Rydberg blockade on a 21-site patch of the maple-leaf lattice, at detuning Δ = 2

21 atoms sit on a triangular grid of spacing 1 (dots are empty):
   1   2   3   4   5   .
 6   7   8   9   .  10
   .   .  11  12  13  14
 .   .  15  16  17  18
   .   .  19   .  20  21
A radius of 1.9 blockades 67 pairs. No such pair may be doubly excited. In units of half the Rabi frequency, H = −Σ σˣᵢ − Δk on the allowed configurations, where k counts excited atoms and Δ = 2. Bound the lowest energy E₀.

Bounds, including those on Hψ/ψ, ⟨k⟩ and the cliques' levels, are rounded outwards (lower ones down, upper ones up). Widths come from the printed bounds.

Keeping the blockade only inside the cliques {1,2,6,7}, {3,4,8,9}, {5}, {10,13,14,18}, {11,12,15,16}, {17,20,21}, {19} enlarges the space, which can only lower the energy. Each clique is then a superatom whose drive grows as √size, with lowest level −(2 + √(4 + 4×4))/2 > −3.237, −(2 + √(4 + 4×3))/2 = −3 and −(2 + √(4 + 4×1))/2 > −2.415, so E₀ ≥ −4×3.237 − 3 − 2×2.415 = −20.778.

Off-diagonal elements are ≤ 0, so E₀ ≥ min Hψ/ψ for any ψ > 0 (Barta). The N(k) configurations with k excitations leave at most F(k) atoms free to be excited. Take ψ = 1ᵏ. Then Hψ/ψ (last column) is lowest for an excited set that leaves the most free:
k | N | such a set | its free atoms | F | −k − 2k − F ≥
0 | 1 | {} | {1…21} | 21 | −21
1 | 21 | {6} | {3,4,5,8…21} | 17 | −20
2 | 143 | {14,20} | {1…9,11,12,15,19} | 13 | −19
3 | 390 | {5,14,20} | {1,2,3,6,7,8,11,12,15,19} | 10 | −19
4 | 429 | {5,14,19,20} | {1,2,3,6,7,8,12} | 7 | −19
5 | 158 | {5,12,14,19,20} | {1,2,3,6,7} | 5 | −20
6 | 20 | {3,5,12,14,19,20} | {1,6} | 2 | −20
7 | 2 | {1,3,5,12,14,19,20} | {} | 0 | −21
So this ψ gives E₀ ≥ −21.00. From above, ψ = 4.4ᵏ weights the rows by N×19.36ᵏ, mostly k = 4 (1.68%), k = 5 (11.99%), k = 6 (29.38%) and k = 7 (56.87%). The unrounded weights give ⟨k⟩ ≥ 6.4128, so E₀ ≤ −(2 + 2/4.4)⟨k⟩ ≤ −15.74.

Now let ψ be any function of k. Barta gives E₀ ≥ −19.82 if every ratio r(k) = ψ(k+1)/ψ(k) has F(k)r(k) ≤ 19.82 − 2k − k/r(k−1). Rounding each down:
  r(0) = 19.82/21 → 0.9438
  r(1) = (19.82 − 2 − 1/0.9438)/17 → 0.9859
  r(2) = (19.82 − 4 − 2/0.9859)/13 → 1.0608
  r(3) = (19.82 − 6 − 3/1.0608)/10 → 1.0991
  r(4) = (19.82 − 8 − 4/1.0991)/7 → 1.1686
  r(5) = (19.82 − 10 − 5/1.1686)/5 → 1.1082
  r(6) = (19.82 − 12 − 6/1.1082)/2 → 1.2029
and finally 19.82 − 14 − 7/1.2029 ≈ 0.00073 ≥ 0. This is a tridiagonal eigenproblem with squared off-diagonals (k+1)F(k) = 21, 34, 39, 40, 35, 30, 14. Rayleigh's upper bound replaces F(k) by its mean (k+1)N(k+1)/N(k), giving 21, 2²×143/21 ≈ 27.2, 3²×390/143 ≈ 24.5, 4²×429/390 ≈ 17.6, 5²×158/429 ≈ 9.21, 6²×20/158 ≈ 4.56, 7²×2/20 ≈ 4.90.

Barta's and Rayleigh's bounds, each optimized separately, with parameters counted after symmetry and widths relative to the 3.2664 that driving provably gains below −14:
  ψ(k), from the two tridiagonal eigenvalues (7 parameters): [−19.8197, −15.8129], 123%
  a factor per excited atom (21 parameters, 0.1 s): [−18.7017, −17.2629], 44%
  × a function of k (27 parameters, 0.1 s): [−17.7314, −17.2637], 14%
  × a factor per free atom (47 parameters, 0.6 s): [−17.3026, −17.2664], 1.1%
  eigenvector (all 1164 configurations): [−17.2665, −17.2664]

Eigenvectors also give E₀ ≥ −15.8337 at Δ = 1.75 and −18.7471 at 2.25. By concavity in Δ, the ground state's ⟨k⟩ lies between 4(17.2664 − 15.8337) = 5.7308 and 4(18.7471 − 17.2664) = 5.9228.